Exactly solvable pieces for the mixed-spin (1/2, 3/2) Heisenberg model on a bond-depleted body-centred cubic lattice, J = (1/2, 1, 1/2, 1/3)

Spins 1/2 (A and C sites) and 3/2 (B sites) sit on an infinite body-centred cubic lattice with 1/5 of its bonds removed. Its 3D cell has five sites (A, B1, B2, C1, C2), and B1(0,−1,0) is B1 shifted by (0,−1,0) cells. Each cell's 16 bonds form four symmetry classes:
class 1, J₁ = 1/2: A–B1, A–B1(0,−1,0), A–B2, A–B2(0,1,0) (making one-dimensional strands)
class 2, J₂ = 1: B1–C1, B1–C1(0,−1,0), B2–C2(0,0,−1), B2–C2(0,−1,−1) (making chains)
class 3, J₃ = 1/2: C1–C2, C1–C2(−1,0,0), C1–C2(0,1,0), C1–C2(−1,1,0) (making sheets)
class 4, J₄ = 1/3: A–B1(1,0,0), A–B1(1,−1,0), A–B2(1,0,0), A–B2(1,1,0) (making one-dimensional strands)
H = Σ J Sᵢ·Sⱼ counts each bond once, with ħ = 1. Bound the ground-state energy per site, e.

Decimal bounds are rounded outwards (lower ones down, upper ones up). Gaps and percentages come from the printed numbers.

Let cₖ be the mean of ⟨S·S⟩ over class k. The classes have 4/5, 4/5, 4/5 and 4/5 bonds per site, so e = (2/5)c₁ + (4/5)c₂ + (2/5)c₃ + (4/15)c₄. An operator inequality on a small piece, averaged over its symmetry copies, constrains c₁, c₂, c₃ and c₄ in any state. Minimizing e under such constraints gives a lower bound. A piece's sites are numbered as listed, and a sum of spins shares its letter with its quantum number.

Single bonds allow −5/4 ≤ c₁, c₂, c₄ ≤ 3/4 for spins 1/2 and 3/2 and −3/4 ≤ c₃ ≤ 1/4 for spins 1/2 and 1/2, so e ≥ −32/15, with the optimum c = (−5/4, −5/4, −3/4, −5/4).

Stars.
(a) On the three-arm star {C1, C2, B1, B1(0,1,0)}, K = S₂+S₃+S₄ and T = S₁+K give S₁·K = (1/2)T(T+1) − (1/2)K(K+1) − 3/8, with minimum −9/4 at (K, T) = (7/2, 3) (next −7/4 at (5/2, 2), then −5/4 at (3/2, 1)). Its bonds 1–3, 1–4 (class 2) and 1–2 (class 3) give 2c₂ + c₃ ≥ −9/4, which the last optimum's −13/4 violates.
(b) On the four-arm star {A, B1, B2, B1(0,−1,0), B2(0,1,0)}, K = S₂+S₃+S₄+S₅ and T = S₁+K give S₁·K = (1/2)T(T+1) − (1/2)K(K+1) − 3/8, with minimum −7/2 at (K, T) = (6, 11/2) (next −3 at (5, 9/2), then −5/2 at (4, 7/2)). Its four bonds of class 1 give 4c₁ ≥ −7/2, which the last optimum's −5 violates.
(c) On the eight-arm star {A, B1, B2, B1(1,0,0), B1(0,−1,0), B2(1,0,0), B2(0,1,0), B1(1,−1,0), B2(1,1,0)}, K = S₂+…+S₉ and T = S₁+K give S₁·K = (1/2)T(T+1) − (1/2)K(K+1) − 3/8, with minimum −13/2 at (K, T) = (12, 23/2) (next −6 at (11, 21/2), then −11/2 at (10, 19/2)). Its bonds 1–2, 1–3, 1–5, 1–7 (class 1) and 1–4, 1–6, 1–8, 1–9 (class 4) give 4c₁ + 4c₄ ≥ −13/2, which the last optimum's −10 violates.
By (a), (b) and (c), e = (2/5)(2c₂ + c₃) + (1/30)(4c₁) + (1/15)(4c₁ + 4c₄) ≥ −9/10 − 7/60 − 13/30 = −29/20, now at c = (−7/8, −1, −1/4, −3/4).

Complete multipartite pieces.
(d) On the square {A, C1(0,−1,0), B1, B1(0,−1,0)} (opposite corners first), K = S₁+S₂, L = S₃+S₄ and T = K+L give K·L = (1/2)T(T+1) − (1/2)L(L+1) − (1/2)K(K+1), with minimum −4 at (K, L, T) = (1, 3, 2) (next −3 at (1, 2, 1)). Its bonds 1–3, 1–4 (class 1) and 2–3, 2–4 (class 2) give 2c₁ + 2c₂ ≥ −4, which the last optimum's −15/4 satisfies.
They gain nothing, as c = (−7/8, −1, −1/4, −3/4) still satisfies all 9 inequalities kept for these pieces. The others aren't listed here.

Trial states give upper bounds.
Put B1, B2 and C2 down and A and C1 up, reversing with each step along the third axis. Then 4 of 4, 4 of 4, 4 of 4 and 4 of 4 bonds are antiparallel, so c = (−3/4, −3/4, −1/4, −3/4) and e ≤ −6/5 = −1.2.
On each antiparallel bond of class 1 or 2, with i up and j down, now apply exp(−2iθ SˣᵢSʸⱼ), and write s = sin θ, u = cos θ. These gates commute, and a partner of spin S shortens a site's mean spin by u^(2S). Summing 2S over a site's partners gives m = 12 (A), 4 (B1, B2) and 6 (C1, C2). With g = uᵐ⁻¹, a gated bond's ⟨S·S⟩ is multiplied by gᵢgⱼ + s(gᵢ + gⱼ), and any other's by u^(2S) for each partner that its ends don't share:
  c₁ = −(3/4)u¹⁴ − (3/4)su³ − (3/4)su¹¹
  c₂ = −(3/4)u⁸ − (3/4)su³ − (3/4)su⁵
  c₃ = −(1/4)u¹²
  c₄ = −(3/4)u¹⁶
At s = 0.13, c ≈ (−0.84946, −0.88904, −0.22570, −0.65440) and e ≤ −1.3158.

Each row keeps the pieces above it, except in the last column. Gaps run from the exact fractions above to the −1.3158 of the gated state, relative to its magnitude.
pieces added | inequalities kept for these pieces (the strongest for each left side) | e ≥ | gap | e ≥ from these and single bonds
single bonds | 8 | −2.1334 | 62% | −2.1334
stars | 23 | −1.4500 | 10% | −1.4500
complete multipartite pieces | 9 | −1.4500 | 10% | −1.6334
The last column also rests on:
  2c₂ + 2c₄ ≥ −4, from equal weights on the square {A, C1(1,−1,0), B1(1,0,0), B1(1,−1,0)} (opposite corners first)
  2c₂ + 2c₃ ≥ −3, from equal weights on the square {C1, C1(0,−1,0), C2, B1} (opposite corners first)
  4c₁ + 4c₄ ≥ −7, from equal weights on the complete bipartite graph of 2 + 4 sites {A, A(1,0,0), B1(1,0,0), B2(1,0,0), B1(1,−1,0), B2(1,1,0)}
  for complete multipartite pieces, e = (2/15)(2c₁ + 2c₂) + (1/15)(2c₂ + 2c₄) + (1/5)(2c₂ + 2c₃) + (1/30)(4c₁ + 4c₄) ≥ −8/15 − 4/15 − 3/5 − 7/30 = −49/30
Of the inequalities kept in all rows together, 25 aren't printed above, as no bound in the table needs them.

So −1.4500 ≤ e ≤ −1.3158. The gated state leaves slack 0.2462 in (a), 0.1022 in (b) and 0.4846 in (c). Multiplied by 2/5, 1/30 and 1/15, that is 73%, 3% and 24% of the gap of 0.1342. With e ≤ −1.3158, single bonds and the lettered inequalities force −0.875 ≤ c₁ ≤ −0.206; c₂ ≤ −0.582; c₄ ≤ −0.246.